Temple and Schur bounds for Cu₄ as a square

All 4 sites are Cu²⁺ (s = 1/2). H = Σ J Sᵢ·Sⱼ over 4 bonds (model values, cm⁻¹):
J = 100 on 1–2, 1–4, 3–4
J = 80 on 2–3
Bound E(S), the lowest energy of total spin S, and find the ground state's spin.

Bounds are rounded outwards (lower ones down, upper ones up), and the terms of Schur's sum are rounded up. Errors and differences come from the printed numbers.

With S(…) summing spins, H is H₀ = 100 S(1,3)·S(2,4) plus V = −20 S₂·S₃. If S(1,3) and S(2,4) have spins a and b, H₀ has Kambe's levels ε = −50 a(a+1) − 50 b(b+1) + 50 S(S+1). Also −20 S₂·S₃ ≥ −20×(1/2)×(1/2) = −5.

By Weyl, a sector's nth level is at least its nth ε − 5; ρ is this bound for n = 2. Its first Kambe state has ⟨H⟩ = η ≥ E, where each bond of V adds J × projection factors × the dot product of the groups it joins. V's squared elements w to other states follow from 6j symbols, and only nonzero ones are listed. Temple gives E ≥ η − Σw/(ρ − η) if η < ρ. The Schur complement gives E ≥ L if L < ρ and Σ w/(ε − 5 − L) ≤ η − L.

S = 1, 3 multiplets: (a, b) = (1, 1) at ε = −100, (0, 1) at 0, (1, 0) at 0.
  η = −100 − 20×(1/2)×(1/2)×(−1) = −95, and ρ = −5.
  To (0, 1) at 0: w = 20²×1/8 = 50
  To (1, 0) at 0: w = 20²×1/8 = 50
  Temple: E ≥ −95 − 100/90 ≥ −96.112.
  Schur: L = −96.098 works, as 50/91.098 + 50/91.098 ≤ 0.5489 + 0.5489 = 1.0978 ≤ 1.098.

S = 0, 2 multiplets: (a, b) = (1, 1) at ε = −200, (0, 0) at 0.
  η = −200 − 20×(1/2)×(1/2)×(−2) = −190, and ρ = −5.
  To (0, 0) at 0: w = 20²×3/16 = 75
  Temple: E ≥ −190 − 75/185 ≥ −190.406.
  Schur: L = −190.405 works, as 75/185.405 ≤ 0.4046 ≤ 0.405.

Diagonalization certifies −95.9902 ≤ E(1) ≤ −95.9901. Errors from that upper end, relative to η − E ≈ −95 + 95.9901 = 0.9901, with Schur and Ritz keeping the lowest Kambe states exactly:
  Weyl: ≥ −105 (910%)
  Temple: ≥ −96.112 (12%)
  1 state: ≥ −96.098 (11%), ≤ −95 (100%)

For other spins Weyl gives E(2) ≥ 95 from (1, 1). So S = 0 is lowest, by between −95.9902 + 190 = 94.0098 and −95.9901 + 190.405 = 94.4149 cm⁻¹.